Building Bazley's bound for ¹Σg⁺, ³Σu⁺ and ³Σg⁺ in CH₂⁶⁺ (line, R = 1.5 bohr)

Two electrons move in the continuum around fixed nuclei: H(1), C and H(2) lie on a line in that order, with spacing R, where R = 1.5. In atomic units Ĥ = h₁ + h₂ + 1/r₁₂, with h = −∇²/2 − 1/r_H(1) − 6/r_C − 1/r_H(2). Energies omit the nuclear repulsion, 2·6/1.5 + 1/3 ≈ 8.333. The point group is D∞h, of whose rotations about the z axis only multiples of 45° are used to sort the states. In each of the sectors ¹Σg⁺ (totally symmetric), ³Σu⁺ (transforming like z) and ³Σg⁺, the levels are E₀ ≤ E₁ ≤ …, with each multiplet counted once. Which configurations carry the lower bound on E₀?

Bounds are rounded outwards (lower ones down, upper ones up). Gaps and percentages come from the printed numbers.

The states of h below −1.61 are counted by the eigenvalues above 1 of its Birman–Schwinger kernel. Expanding that in 1950 Sturmians, with a bound on the rest, shows that eigenvalue number 31 is at most 0.932, so there are only 30: 6×σg + 4×σu + 4×πu + 2×πg + 2×δg + δu + φu. Gaussian orbitals |i⟩ approximate those, and 3×σu + 2×πu + 4×σg + πg + δg more, marked °, allow for correlation. Bounds on their residuals prove h ≥ Σ eᵢ|i⟩⟨i| − 1.61(1 − P), where P projects on all 45. These are the main ones used below, with their radius about the centre of charge, their mean inverse distance from each kind of centre (which shows where they sit) and their e:

orbital | √⟨r²⟩ | ⟨1/r_H(1)⟩ | ⟨1/r_C⟩ | e
1σg | 0.289 | 0.67 | 6.00 | −19.336
1σu | 0.947 | 0.79 | 1.45 | −6.037
2σg | 1.08 | 0.71 | 1.49 | −5.864
3σg | 1.6 | 0.94 | 0.81 | −3.693
2σu | 1.8 | 0.86 | 0.86 | −3.424
4σg | 2.1 | 0.48 | 0.74 | −2.921
3σu | 2.3 | 0.61 | 0.51 | −2.219
4σu | 3.2 | 0.43 | 0.48 | −1.884
6σg | 3.6 | 0.34 | 0.45 | −1.746
6σu° | 1.9 | 0.67 | 1.14 | −0.608
7σg° | 1.9 | 1.05 | 1.02 | −0.467
8σg° | 1.9 | 0.70 | 1.31 | −0.312
7σu° | 0.56 | 0.69 | 4.35 | 9.647
10σg° | 0.47 | 0.67 | 10.25 | 15.139

Without repulsion a configuration has its bare energy, the sum of its e. A state with an electron outside P is only known to lie above −19.336 − 1.61 = −20.946, a ceiling on every bound from these orbitals. Bazley's projection restores part of the repulsion: by Cauchy–Schwarz, 1/r₁₂ is at least the operator that is (Q r₁₂ Q)⁻¹ on a set Q of configurations and 0 elsewhere, so that replacement lowers every level. A bound is set either by an eigenvalue of the matrix inside Q or by something left outside. Q starts from the lowest configuration. Each later step adds the lowest one outside if that holds the bound down, and otherwise the one that gains most at that step. The first few give a certificate: with their bare energies D on a diagonal and a rounded matrix M ≥ Q r₁₂ Q, completing squares in D + M⁻¹ − x leaves as many negative ones as there are eigenvalues below x. That is done with the exact M⁻¹ and shown rounded, without terms under 0.0005, and rounding M and x can leave it a little below the table's row for the same configurations. The conclusions use each table's last row, and not these short certificates.

¹Σg⁺ has 10·11/2 (σg⊗σg) + 7·8/2 (σu⊗σu) + 6·7/2 (πu⊗πu) + 3·4/2 (πg⊗πg) + 3·4/2 (δg⊗δg) + 1·2/2 (δu⊗δu) + 1·2/2 (φu⊗φu) = 118 configurations. From above, 64 correlated Gaussians give −35.0731, which leaves 3.5989 to recover from bare (1σg)².

added to Q | its bare energy | bound set by | E₀ ≥ | recovered
(1σg)² | −19.336 − 19.336 = −38.672 | Q's matrix | −35.929 | 76.2%
1σg 2σg | −19.336 − 5.864 = −25.200 | Q's matrix | −35.853 | 78.3%
1σg 10σg° | −19.336 + 15.139 = −4.197 | Q's matrix | −35.763 | 80.8%
1σg 8σg° | −19.336 − 0.312 = −19.648 | Q's matrix | −35.730 | 81.7%
1σg 4σg | −19.336 − 2.921 = −22.257 | Q's matrix | −35.686 | 83.0%
1σg 6σg | −19.336 − 1.746 = −21.082 | Q's matrix | −35.640 | 84.2%
1σg 7σg° | −19.336 − 0.467 = −19.803 | Q's matrix | −35.611 | 85.1%
all 118 |  | Q's matrix | −35.312 | 93.4%

For the first three, with x = −35.777:

rows of M | rows of M⁻¹, to four decimals | diagonal of D + M⁻¹ − x
0.366  −0.105  −0.063 | 2.9125  0.3279  0.5007 | 0.0175
−0.105  1.032  −0.065 | 0.3279  1.0157  0.2119 | 11.5927
−0.063  −0.065  0.409 | 0.5007  0.2119  2.5558 | 34.1358

The quadratic form is about 34.136(v₃ + 0.015v₁ + 0.006v₂)² + 11.591(v₂ + 0.028v₁)² + 0.0010v₁². Outside Q nothing is below 1σg 3σg at −23.029, so E₀ ≥ −35.777, against the table's −35.763.

³Σu⁺ has 10·7 (σg⊗σu) + 6·3 (πu⊗πg) + 3·1 (δg⊗δu) = 91 configurations. From above, 128 correlated Gaussians give −24.1335, which leaves 1.2395 to recover from bare 1σg 1σu.

added to Q | its bare energy | bound set by | E₀ ≥ | recovered
1σg 1σu | −19.336 − 6.037 = −25.373 | Q's matrix | −24.294 | 87.1%
1σg 2σu | −19.336 − 3.424 = −22.760 | Q's matrix | −24.243 | 91.2%
1σg 6σu° | −19.336 − 0.608 = −19.944 | Q's matrix | −24.230 | 92.2%
1σg 4σu | −19.336 − 1.884 = −21.220 | Q's matrix | −24.210 | 93.8%
1σg 7σu° | −19.336 + 9.647 = −9.689 | Q's matrix | −24.202 | 94.5%
1σu 2σg | −6.037 − 5.864 = −11.901 | Q's matrix | −24.195 | 95.0%
2σg 7σu° | −5.864 + 9.647 = 3.783 | Q's matrix | −24.191 | 95.4%
all 91 |  | Q's matrix | −24.146 | 99.0%

For the first three, with x = −24.231:

rows of M | rows of M⁻¹, to four decimals | diagonal of D + M⁻¹ − x
0.927  −0.317  −0.099 | 1.1711  0.2350  0.1125 | 0.0291
−0.317  1.704  −0.260 | 0.2350  0.6492  0.1220 | 2.1202
−0.099  −0.260  1.574 | 0.1125  0.1220  0.6626 | 4.9496

The quadratic form is about 4.950(v₃ + 0.023v₁ + 0.025v₂)² + 2.117(v₂ + 0.110v₁)² + 0.0011v₁². Outside Q nothing is below 1σg 3σu at −21.555, so E₀ ≥ −24.231, against the table's −24.230.

³Σg⁺ has 10·9/2 (σg⊗σg) + 7·6/2 (σu⊗σu) + 6·5/2 (πu⊗πu) + 3·2/2 (πg⊗πg) + 3·2/2 (δg⊗δg) = 87 configurations. From above, 128 correlated Gaussians give −24.1206, which leaves 1.0794 to recover from bare 1σg 2σg.

added to Q | its bare energy | bound set by | E₀ ≥ | recovered
1σg 2σg | −19.336 − 5.864 = −25.200 | Q's matrix | −24.244 | 88.6%
1σg 4σg | −19.336 − 2.921 = −22.257 | Q's matrix | −24.216 | 91.2%
1σg 8σg° | −19.336 − 0.312 = −19.648 | Q's matrix | −24.202 | 92.5%
1σg 6σg | −19.336 − 1.746 = −21.082 | Q's matrix | −24.183 | 94.2%
1σg 10σg° | −19.336 + 15.139 = −4.197 | Q's matrix | −24.174 | 95.1%
1σg 3σg | −19.336 − 3.693 = −23.029 | Q's matrix | −24.164 | 96.0%
1σg 7σg° | −19.336 − 0.467 = −19.803 | Q's matrix | −24.157 | 96.6%
all 87 |  | Q's matrix | −24.130 | 99.1%

For the first three, with x = −24.204:

rows of M | rows of M⁻¹, to four decimals | diagonal of D + M⁻¹ − x
1.047  −0.275  −0.124 | 1.0087  0.1544  0.1103 | 0.0127
−0.275  2.008  −0.296 | 0.1544  0.5361  0.1148 | 2.4831
−0.124  −0.296  1.549 | 0.1103  0.1148  0.6763 | 5.2323

The quadratic form is about 5.232(v₃ + 0.021v₁ + 0.022v₂)² + 2.481(v₂ + 0.061v₁)² + 0.0011v₁². Outside Q nothing is below 1σg 3σg at −23.029, so E₀ ≥ −24.204, against the table's −24.202.

Taking out of the full Q every configuration with an orbital of one symmetry lowers the bounds by:

orbitals | ¹Σg⁺ | ³Σu⁺ | ³Σg⁺
σg | 3.360 (to bare (1σg)²) | 1.227 (to bare 1σg 1σu) | 1.070 (to bare 1σg 2σg)
σu | 0.059 | 1.227 (to bare 1σg 1σu) | 0.010
πu | 0.115 | 0.012 | 0.014
πg | 0.001 | 0.012 | under 0.001
δg | 0.001 | under 0.001 | under 0.001
δu | under 0.001 | under 0.001 | unused
φu | under 0.001 | unused | unused

The full bounds took 39 s. In the vector that attains each (uncertified), the slack comes from the projected repulsion and from replacing h by e. Those two parts reach from the unrounded bound up to that vector's own true energy, and so need not add up to the gap to the Gaussians' upper bound. That gap is also given relative to the ionization energy (the ion's ground energy, from a separate trial function, less this level's upper bound: −19.333 + 35.073 = 15.740 for ¹Σg⁺, −19.333 + 24.133 = 4.800 for ³Σu⁺, −19.333 + 24.120 = 4.787 for ³Σg⁺).

sector | leading weights | true − projected repulsion | ⟨h₁ + h₂⟩ − bare | gap
¹Σg⁺ | (1σg)² 0.994, 1σg 2σg 0.0027, 1σg 10σg° 0.00057 | 3.5037 − 3.2621 = 0.2416 | 0.0107 | 0.2389 (1.5%)
³Σu⁺ | 1σg 1σu 0.975, 1σg 2σu 0.021, 1σg 6σu° 0.0012 | 1.1608 − 1.1532 = 0.0076 | 0.0057 | 0.0125 (0.26%)
³Σg⁺ | 1σg 2σg 0.985, 1σg 4σg 0.0070, 1σg 3σg 0.0047 | 1.0296 − 1.0252 = 0.0044 | 0.0084 | 0.0094 (0.20%)